Local energies for Rydberg atoms with blockade on a strip of three triangles

The bonds ⟨ij⟩ are 1–2, 1–3, 2–3, 2–4, 3–4, 3–5, 4–5. Each atom is 0 or 1 (excited, at energy δ), and bonded atoms are never both excited. Each allowed flip has amplitude −g. Enclose the lowest eigenvalue E₀ for
  (a) g = 3; δ = −2
  (b) g = 3 on site 3 and 1 elsewhere; δ = 2 on site 3, 4 on sites 1, 5 and 1 elsewhere
  (c) g = 1; δ = −4

Bounds are rounded outwards (lower ones down, upper ones up). Percentages come from the rounded numbers as printed.

(a) No off-diagonal element is positive, so by Perron–Frobenius some ground state is nonnegative and has every symmetry. Up to the site permutation (1 5)(2 4), the amplitudes (with their weights) are ψ₁ on 00000 (1), ψ₂ on 10000 (2), ψ₃ on 01000 (2), ψ₄ on 00100 (1), ψ₅ on 10010 (2), ψ₆ on 10001 (1). The weight w counts the configurations that share an amplitude. H is symmetric for the squared norm Σ wψ², and ⟨H⟩ = Σ wψ(Hψ)/Σ wψ². On the amplitudes, H acts as
  (Hψ)₁ = −6ψ₂ − 6ψ₃ − 3ψ₄
  (Hψ)₂ = −3ψ₁ − 2ψ₂ − 3ψ₅ − 3ψ₆
  (Hψ)₃ = −3ψ₁ − 2ψ₃ − 3ψ₅
  (Hψ)₄ = −3ψ₁ − 2ψ₄
  (Hψ)₅ = −3ψ₂ − 3ψ₃ − 4ψ₅
  (Hψ)₆ = −6ψ₂ − 4ψ₆
The row sums are −15, −11, −8, −5, −10, −10, so E₀ ≥ −15 (Gershgorin).

For any positive ψ, the lowest level is a weighted average of the entry-by-entry ratios Hψ/ψ, as the overlap of ψ with that nonnegative ground state shows. So the least ratio is a lower bound (Barta), while ⟨H⟩ is an upper bound. ψ = (3, 3, 2, 1, 3, 3) gives Hψ = (−33, −33, −22, −11, −27, −30), with ratios −11, −11, −11, −11, −9, −10. The least gives E₀ ≥ −11, and ⟨H⟩ = (−99 − 198 − 88 − 11 − 162 − 90)/(9 + 18 + 8 + 1 + 18 + 9) = −72/7 ≤ −10.2857.

ψ = (16, 15, 10, 6, 12, 14) gives Hψ = (−168, −156, −104, −60, −123, −146), with ratios of about −10.5, −10.4, −10.4, −10, −10.25, −10.43. The least gives E₀ ≥ −21/2 = −10.5, and ⟨H⟩ = (−2688 − 4680 − 2080 − 360 − 2952 − 2044)/(256 + 450 + 200 + 36 + 288 + 196) = −7402/713 ≤ −10.3814.

ψ = (73, 68, 45, 27, 53, 64) gives Hψ = (−759, −706, −468, −273, −551, −664), with ratios of about −10.40, −10.38, −10.4, −10.11, −10.40, −10.375. The least gives E₀ ≥ −52/5 = −10.4, and ⟨H⟩ = (−55407 − 96016 − 42120 − 7371 − 58406 − 42496)/(5329 + 9248 + 4050 + 729 + 5618 + 4096) ≤ −10.3823.

Hence −10.4 ≤ E₀ ≤ −10.3823, a gap of 0.28% of the trial energy's depth below the best unsymmetrized configuration (at −4). Numerically (uncertified) E₀ ≈ −10.3826, so the lower bound has 98% of the slack.

(b) Now
  (Hψ)₁ = −2ψ₂ − 2ψ₃ − 3ψ₄
  (Hψ)₂ = −ψ₁ + 4ψ₂ − ψ₅ − ψ₆
  (Hψ)₃ = −ψ₁ + ψ₃ − ψ₅
  (Hψ)₄ = −3ψ₁ + 2ψ₄
  (Hψ)₅ = −ψ₂ − ψ₃ + 5ψ₅
  (Hψ)₆ = −2ψ₂ + 8ψ₆
The row sums are −7, 1, −1, −1, 3, 6, so E₀ ≥ −7.

ψ = (5, 1, 2, 3, 1, 1) gives Hψ = (−15, −3, −4, −9, 2, 6), with ratios −3, −3, −2, −3, 2, 6. The least gives E₀ ≥ −3, and ⟨H⟩ = (−75 − 6 − 16 − 27 + 4 + 6)/(25 + 2 + 8 + 9 + 2 + 1) = −114/47 ≤ −2.4255.

ψ = (16, 3, 5, 10, 2, 1) gives Hψ = (−46, −7, −13, −28, 2, 2), with ratios of about −2.875, −2.33, −2.6, −2.8, 1, 2. The least gives E₀ ≥ −23/8 = −2.875, and ⟨H⟩ = (−736 − 42 − 130 − 280 + 8 + 2)/(256 + 18 + 50 + 100 + 8 + 1) = −1178/433 ≤ −2.7205.

ψ = (78, 13, 22, 49, 5, 3) gives Hψ = (−217, −34, −61, −136, −10, −2), with ratios of about −2.78, −2.62, −2.77, −2.78, −2, −0.67. The least gives E₀ ≥ −217/78 ≥ −2.7821, and ⟨H⟩ = (−16926 − 884 − 2684 − 6664 − 100 − 6)/(6084 + 338 + 968 + 2401 + 50 + 9) ≤ −2.7679.

Hence −2.7821 ≤ E₀ ≤ −2.7679, a gap of 0.51% of the trial energy's depth below the best unsymmetrized configuration (at 0). Numerically E₀ ≈ −2.7690, so the lower bound has 92% of the slack.

(c) Now
  (Hψ)₁ = −2ψ₂ − 2ψ₃ − ψ₄
  (Hψ)₂ = −ψ₁ − 4ψ₂ − ψ₅ − ψ₆
  (Hψ)₃ = −ψ₁ − 4ψ₃ − ψ₅
  (Hψ)₄ = −ψ₁ − 4ψ₄
  (Hψ)₅ = −ψ₂ − ψ₃ − 8ψ₅
  (Hψ)₆ = −2ψ₂ − 8ψ₆
The row sums are −5, −7, −6, −5, −10, −10, so E₀ ≥ −10.

ψ = (1, 1, 1, 1, 2, 2) gives Hψ = (−5, −9, −7, −5, −18, −18), with ratios −5, −9, −7, −5, −9, −9. The least gives E₀ ≥ −9, and ⟨H⟩ = (−5 − 18 − 14 − 5 − 72 − 36)/(1 + 2 + 2 + 1 + 8 + 4) = −25/3 ≤ −8.3333.

ψ = (3, 8, 4, 1, 15, 20) gives Hψ = (−25, −70, −34, −7, −132, −176), with ratios of about −8.33, −8.75, −8.5, −7, −8.8, −8.8. The least gives E₀ ≥ −44/5 = −8.8, and ⟨H⟩ = (−75 − 1120 − 272 − 7 − 3960 − 3520)/(9 + 128 + 32 + 1 + 450 + 400) = −4477/510 ≤ −8.7784.

ψ = (10, 28, 13, 3, 52, 72) gives Hψ = (−85, −246, −114, −22, −457, −632), with ratios of about −8.5, −8.79, −8.77, −7.33, −8.79, −8.78. The least gives E₀ ≥ −457/52 ≥ −8.7885, and ⟨H⟩ = (−850 − 13776 − 2964 − 66 − 47528 − 45504)/(100 + 1568 + 338 + 9 + 5408 + 5184) ≤ −8.7798.

Hence −8.7885 ≤ E₀ ≤ −8.7798, a gap of 1.1% of the trial energy's depth below the best unsymmetrized configuration (at −8). Numerically E₀ ≈ −8.78036, so the lower bound has 94% of the slack.